A strict-correlation bound on the ground state of four electrons hopping on 9 sites of a square lattice

A finite lattice model has four spin-polarized electrons, at most one per site. The sites are A (0,0), B (1,0), C (2,0), D (0,1), E (1,1), F (2,1), G (3,1), H (1,2), J (2,2):

  A B C
  D E F G
    H J

The gate-screened pair energy 100(1/r − 1/√(r² + 4)) is rounded to w = 55, 30, 15, 11, 6, 6, 5 at squared distances r² = 1, 2, 4, 5, 8, 9, 10. A uniform field, adding 16 per unit of the first coordinate, gives the rounded site energies v = A 0, B 16, C 32, D 0, E 16, F 32, G 48, H 16, J 32. With n_i counting the particles on site i, the Hamiltonian is Ĥ = T + Σ v_i n_i + W, where W is the total repulsion and T hops with amplitude −t = −20 along the bonds AB, AD, BC, BE, CF, DE, EF, EH, FG, FJ, HJ. E₀ is its lowest eigenvalue.

Bounds are rounded outwards (lower ones down, upper ones up). Gaps come from the printed numbers.

The pair energies are
   B  C  D  E  F  G  H  J
A 55 15 55 30 11  5 11  6
B    55 30 55 30 11 15 11
C       11 30 55 30 11 15
D          55 15  6 30 11
E             55 15 55 30
F                55 30 55
G                   11 30
H                      55

Upper bounds. Without hopping, the best configuration (list of occupied sites) is ACDJ, with repulsion 15 + 55 + 6 + 11 + 15 + 11 = 113 and site energy 64, so E₀ ≤ 177. A trial vector from diagonalizing 126 states gives E₀ ≤ 105.77, with ⟨n⟩ = A 0.48, B 0.51, C 0.38, D 0.64, E 0.09, F 0.26, G 0.69, H 0.69, J 0.26. Gaps are relative to the 71.23 that hopping gains.

Lower bounds. For any potential u, Ĥ = (T + Σ (v_i + u_i) n_i) + (W − Σ u_i n_i). The first part describes free fermions, and is at least the sum of its lowest filled levels, which are rounded down here. The second is classical, and is at least its minimum over the 126 configurations.
1. Take u = 0. The filled levels sum to −39.24 − 14.41 − 0.16 + 12.83 = −40.98. The classical minimum is 83, at ACGH. So E₀ ≥ 42.02 (gap 89%).
2. Take u = −v, which leaves bare hopping. The filled levels sum to −54.88 − 30.32 − 20.00 − 8.33 = −113.53. The classical minimum is 113 + 64 = 177, at ACDJ. So E₀ ≥ 63.47 (gap 59%).
3. Take the mean field of the trial occupations, Σ_{j≠i} w_ij ⟨n_j⟩, rounded and shifted: u = (33, 46, 37, 28, 105, 75, 0, 17, 43). The filled levels sum to 2.19 + 20.17 + 35.77 + 41.34 = 99.47. The classical minimum is 126 − 218 = −92, at ACEJ. So E₀ ≥ 7.47 (gap 138%).
4. Maximize over u, which is Kohn–Sham theory with the strictly correlated functional, and round: u = (29, 27, 12, 34, 47, 47, 0, 12, 8). The filled levels sum to −8.03 + 7.95 + 22.99 + 36.97 = 59.88. The classical minimum is 113 − 83 = 30, at ACDJ (tied with ACEJ, ACGH, ADFH, BDFH, BDGH and BDGJ). So E₀ ≥ 89.88 (gap 22%).

Before u is rounded, mixtures of the free ground states and of the classical minima share one density, A 0.48, B 0.52, C 0.46, D 0.61, E 0.17, F 0.29, G 0.48, H 0.69, J 0.31 (uncertified; rounding makes them total 4.01). The determinant of the filled levels is itself a trial state, with energy at most 113.4. The gap of 15.89 has two sources: the trial vector lies 4.49 above step 4's sum of levels and 11.40 above its classical minimum. Eight of the vector's likeliest configurations are
configuration | repulsion W | Σu | W − Σu above its minimum | probability
BDGH | 30 + 11 + 15 + 6 + 30 + 11 = 103 | 73 | 0 | 0.148
ACGH | 15 + 5 + 11 + 30 + 11 + 11 = 83 | 53 | 0 | 0.096
ABGH | 55 + 5 + 11 + 11 + 15 + 11 = 108 | 68 | 10 | 0.076
CDGH | 11 + 30 + 11 + 6 + 30 + 11 = 99 | 58 | 11 | 0.074
BDGJ | 30 + 11 + 11 + 6 + 11 + 30 = 99 | 69 | 0 | 0.067
BDFH | 30 + 30 + 15 + 15 + 30 + 30 = 150 | 120 | 0 | 0.061
ADGH | 55 + 5 + 11 + 6 + 30 + 11 = 118 | 75 | 13 | 0.036
ABFH | 55 + 11 + 11 + 30 + 15 + 30 = 152 | 115 | 7 | 0.029

Changing the hopping, with u optimized anew and each gap relative to that hopping's gain:
t | E₀ ≥, with u = 0 | E₀ ≥, best u | E₀ ≤ | gap
1 | 113.4 | 175.846 | 176.631 | 213%
3 | 109.2 | 169.76 | 174.17 | 156%
10 | 86.5 | 140.08 | 151.88 | 47%
20 | 42.0 | 89.88 | 105.77 | 22%
30 | −9.8 | 36.22 | 54.56 | 15%
100 | −400.2 | −353.07 | −331.22 | 4.3%